Lower bounds from smaller clusters, for charges (−1, +3, −1, −1, −1) of masses (5, 2, 1, 1, 1) in a plane

Five point charges move in a continuous plane, with H = Σ pᵢ²/2mᵢ + Σᵢ<ⱼ qᵢqⱼ/rᵢⱼ and ħ = 1. Particles 1 to 5 have charges −1, +3, −1, −1, −1 and masses 5, 2, 1, 1, 1. E is the bottom of the spectrum, at zero total momentum. No exclusion principle is imposed, as if identical particles were bosons or all had different internal states. Labels such as 12 name groups of particles. Bound E by splitting H.

Bounds are rounded outwards (lower ones down, upper ones up). Gaps, and percentages of them, come from the printed numbers.

If H is split into pieces, E is at least the sum of their ground energies. An attraction −g/r with kinetic energy νk²/2, where the momentum k is conjugate to the separation, has the ground energy −2g²/ν. An isolated pair has ν = 1/mᵢ + 1/mⱼ:
attracting pairs | g | ν | energy alone
12 | 3 | 0.7 | −180/7
23, 24, 25 | 3 | 1.5 | −12

Drop the repulsions (13, 14, 15, 34, 35, 45) and divide each particle's kinetic energy equally among its attractions. Rounded down, the pairs get ν₁₂ = 0.325; ν₂₃ = ν₂₄ = ν₂₅ = 1.125, so E ≥ −2[9/0.325 + 3 × 9/1.125] ≥ −103.39. Better, particle 2 gives all to 12. Then ν₁₂ = 0.7; ν₂₃ = ν₂₄ = ν₂₅ = 1, and E ≥ −2[9/0.7 + 3 × 9/1] ≥ −79.72.

At zero total momentum p₁ can be eliminated, and any combination Σcₙpₙ with cⱼ − cᵢ = 1 (and c₁ = 0) is conjugate to the separation of i and j. A semidefinite program picks
k₁₂ = p₂ + 0.522p₃ + 0.522p₄ + 0.522p₅, ν₁₂ = 0.646
k₂₃ = −0.116p₂ + 0.884p₃ + 0.01p₄ + 0.01p₅, ν₂₃ = 1.309
k₂₄ = −0.116p₂ + 0.01p₃ + 0.884p₄ + 0.01p₅, ν₂₄ = 1.309
k₂₅ = −0.116p₂ + 0.01p₃ + 0.01p₄ + 0.884p₅, ν₂₅ = 1.309
To three decimals, Σνk² is 0.699p₂² + 1.199p₃² + 1.199p₄² + 1.199p₅² + 0.4p₂·p₃ + 0.4p₂·p₄ + 0.4p₂·p₅ + 0.399p₃·p₄ + 0.399p₃·p₅ + 0.399p₄·p₅, and twice the kinetic energy is 0.7p₂² + 1.2p₃² + 1.2p₄² + 1.2p₅² + 0.4p₂·p₃ + 0.4p₂·p₄ + 0.4p₂·p₅ + 0.4p₃·p₄ + 0.4p₃·p₅ + 0.4p₄·p₅. Unrounded, the latter minus the former is positive semidefinite. So E ≥ −2[9/0.646 + 3 × 9/1.309] ≥ −69.12.

A triple can also keep part of a repulsion. Each takes a positive part of the kinetic form, which fixes its three ν (rounded here, with their shares of the isolated values; the rest of each is spent in triples that lack that pair). Its energy is at least inf (hφ)/φ for its Hamiltonian h and any φ > 0 (Barta). Here log φ is a polynomial of 255 terms in compactified distances, and Bernstein expansions verify the infimum. With optimized shares:
123 (and likewise 124, 125): potential −1/r₁₂ − 1.23/r₂₃ + 1/r₁₃, with ν₁₂ = 0.2305 (33%), ν₂₃ = 0.5070 (34%), ν₁₃ = 0.2561 (21%). Its pair 12 alone would have −8.677, and the triple is above −9.523.
234 (and likewise 235, 245): potential −0.885/r₂₃ − 0.885/r₂₄ + 1/r₃₄, with ν₂₃ = 0.4537 (30%), ν₂₄ = 0.4537 (30%), ν₃₄ = 0.5114 (26%). Its pair 23 alone would have −3.453, and the triple is above −3.650.
So E ≥ −3 × 9.523 − 3 × 3.650 ≥ −39.52.

From above, 300 correlated Gaussians give E ≤ −37.20, in ball arithmetic. Relative to that energy:
pieces | E ≥ | gap | seconds
pairs, equal shares | −103.39 | 178% | –
pairs, tuned shares | −79.72 | 114% | –
pairs, mixed momenta | −69.12 | 86% | 0.03
triples | −39.52 | 6.2% | 89
Thus −39.52 ≤ E ≤ −37.20, from the row for triples. Triples close 93% of the gap that pairs leave.

The rest is uncertified. The triples' own trial energies add up to −39.15, so up to about 16% of their gap comes from bounding them, and the rest from the splitting. With the repulsions dropped, the best triples would give about −68.1. In the Gaussian state the repulsion is 12.5 (13, 14, 15) and 7.14 (34, 35, 45), or 62% of the pairs' gap of 31.92. Each triple's mean in that state exceeds its bound. The last column is the loss, relative to |E|, of the best splitting without that triple and its copies.
triple | mean | excess, over all copies | loss without it
123 (×3) | −9.108 | 1.245 | 42%
234 (×3) | −3.294 | 1.068 | 23%

The relaxations' optimal ⟨1/r⟩, beside the Gaussian state's:
pairs | coupling | pairs' optimum | triples' optimum | Gaussians
12 | −3 | 18.6 | 16 | 16.7
13, 14, 15 | +1 | dropped | 3.9 | 4.18
23, 24, 25 | −3 | 9.17 | 5.2 | 4.88
34, 35, 45 | +1 | dropped | 1.9 | 2.38